A moment hierarchy for spins 5/2 on a centred wheel with 9 spokes

All 10 sites have spin s = 5/2. H = Σ J Sᵢ·Sⱼ over 18 bonds:
J = 1 on the path 1–2–…–10, 1–9, 1–10, 2–10, 3–10, 4–10, 5–10, 6–10, 7–10, 8–10
It has 6.0×10⁷ states and 18 site symmetries. Enclose its ground-state energy E₀.

Bounds, including those in the coupled state's steps, are rounded outwards (lower ones down, upper ones up). Gaps and percentages come from the printed bounds.

Luttinger–Tisza. As a matrix, J + diag(μ) ⪰ 0 for μ = 1.88 on {1…9} and 2.32 on {10}. Then H + ½Σ μSᵢ² is a sum of squares, and E₀ ≥ −½Σ μ s(s+1) = −½(9×1.88×8.75 + 2.32×8.75) ≥ −84.175. With s² instead, unentangled states have ⟨H⟩ ≥ −60.125.

Or split H into solvable pieces and their symmetry images, and add up the minima. S(A) sums the spins on the sites A:
  0.25 S₁·S(2,9) ≥ −0.25×(5/2)×(5 + 1) = −3.75 [9 images]
  0.25 S(1,2,10)² ≥ 0.25×(1/2)×(3/2) = 0.1875 [9 images]
Pairs in several pieces get their full J: 0.5 + 2×0.25 = 1 on 1–2; 2×0.5 = 1 on 1–10 (and pairs equivalent by symmetry). Subtract the squares' s(s+1) terms, 6.75×8.75 = 59.0625. So E₀ ≥ −9×3.75 + 9×0.1875 − 59.0625 = −91.125.

From above, couple spins of sizes a and b to c (a ⊗ b → c), step by step. In a coupled state Sᵢ acts as gᵢS(A) (projection theorem), with g = 1 at first. Joining A to B adds the energy K times the product S(A)·S(B), where K = Σ J gᵢgⱼ over the bonds between them:
  Align S(1,10) to 5: g = 1/2, inner bonds 1×6.25 = 6.25.
  Align S(2,4) to 5: g = 1/2.
  Align S(5,7) to 5: g = 1/2.
  S(5,7) with S₆, 5 ⊗ 5/2 → 5/2: product (8.75 − 30 − 8.75)/2 = −15, K = 2×1×(1/2) = 1, energy −15; g scales by (30 − 15)/8.75 = 12/7 and −5/7.
  S(5,6,7) with S₉, 5/2 ⊗ 5/2 → 5: product (30 − 8.75 − 8.75)/2 = 6.25, K = 0, energy 0; g scales by 1/2 and 1/2.
  S(2,4) with S₃, 5 ⊗ 5/2 → 5/2: product (8.75 − 30 − 8.75)/2 = −15, K = 2×1×(1/2) = 1, energy −15; g scales by (30 − 15)/8.75 = 12/7 and −5/7.
  S(1,10) with S(2,3,4), 5 ⊗ 5/2 → 5/2: product (8.75 − 30 − 8.75)/2 = −15, K = 3×1×(1/2)×(6/7) + 1×(−5/7)×(1/2) = 13/14, energy −195/14; g scales by (30 − 15)/8.75 = 12/7 and −5/7.
  S(1,2,3,4,10) with S₈, 5/2 ⊗ 5/2 → 5: product (30 − 8.75 − 8.75)/2 = 6.25, K = 1×(6/7) = 6/7, energy 75/14; g scales by 1/2 and 1/2.
  S(1,2,3,4,8,10) with S(5,6,7,9), 5 ⊗ 5 → 0: product (0 − 30 − 30)/2 = −30, K = 3×1×(3/7)×(1/2) + 1×(−15/49)×(3/7) + 1×(1/2)×(1/2) + 2×1×(3/7)×(3/7) + 1×(−5/14)×(3/7) = 1339/1372, energy < −29.278.
So E₀ ≤ 6.25 − 2×15 − 195/14 + 75/14 − 29.278 < −61.599, with S = 0.

Matrix-product states of spin 2 keeping 10, 30, 100 and 300 multiplets (7 s) certify E₀ ≤ −67.620, −69.607, −69.903 and −69.908. From below, minimize ⟨H⟩ over moments that obey ⟨O†O⟩ ≥ 0 for O in a growing span of operators, and two commutator conditions that any ground state meets. Quadratics are Sᵢ·Sⱼ, Sᵢ×Sⱼ and the symmetric traceless tensors SᵢᵃSⱼᵇ (also with i = j). Gaps are relative to the best trial energy, −69.908:
  the identity and the 10 spins, which is Luttinger–Tisza with the best μ (5 moments, <0.1 s): E₀ ≥ −84.151, gap 20%
  + quadratics on the 18 bonds (42 moments, <0.1 s): E₀ ≥ −73.240, gap 4.8%
  + quadratics on all 45 pairs (80 moments, 0.1 s): E₀ ≥ −71.582, gap 2.4%
  + ⟨[H, Sᵢ·Sⱼ×Sₖ]⟩ = 0 (80 moments, <0.1 s): E₀ ≥ −71.578, gap 2.4%
  + ⟨[O†, [H, O]]⟩ ≥ 0 (80 moments, 0.3 s): E₀ ≥ −71.336, gap 2.0%
  + Sᵢ(Sⱼ·Sₖ) and Sᵢ·Sⱼ×Sₖ on connected sites (442 moments, 0.9 s): E₀ ≥ −70.473, gap 0.81%
So −7.0473 ≤ E₀/10 ≤ −6.9908. Entanglement gains at least −60.125 + 69.908 = 9.783, and the enclosure's width, 0.565, is 5.8% of that.

The quadratics gain 12.569 in reaching −71.582. That bound falls to −73.316 (14% of the gain lost) without Sᵢ·Sⱼ, falls to −82.295 (85% of the gain lost) without Sᵢ×Sⱼ and falls to −71.596 (under 1% of the gain lost) without the tensors.

Uncertified mean ⟨Sᵢ·Sⱼ⟩ in the last relaxation (trial state in brackets):
  distance 1: −6.20 (−6.24) on 9 pairs like 1–2, −1.63 (−1.53) on 9 pairs like 1–10
  distance 2: 4.60 (4.54) on 9 pairs like 1–3, −2.38 (−2.43) on 9 pairs like 1–4, 1.19 (1.12) on 9 pairs like 1–5
The pieces' gap of 30% arises as the trial state's unrounded correlations give 0.25 S₁·S(2,9) ≈ −3.12 against −3.75 and 0.25 S(1,2,10)² ≈ 1.9 against 0.1875.

With ⟨H⟩ at most the trial energy, quadratics and commutators certify that in any ground state ⟨Sᵢ·Sⱼ⟩, averaged over the 9 pairs like 1–10, is in [−2.37, −1.01], out of [−8.75, 6.25]. Likewise 0.2 ≤ S(S+1) ≤ 30.4, so the total spin is between 1 and 5.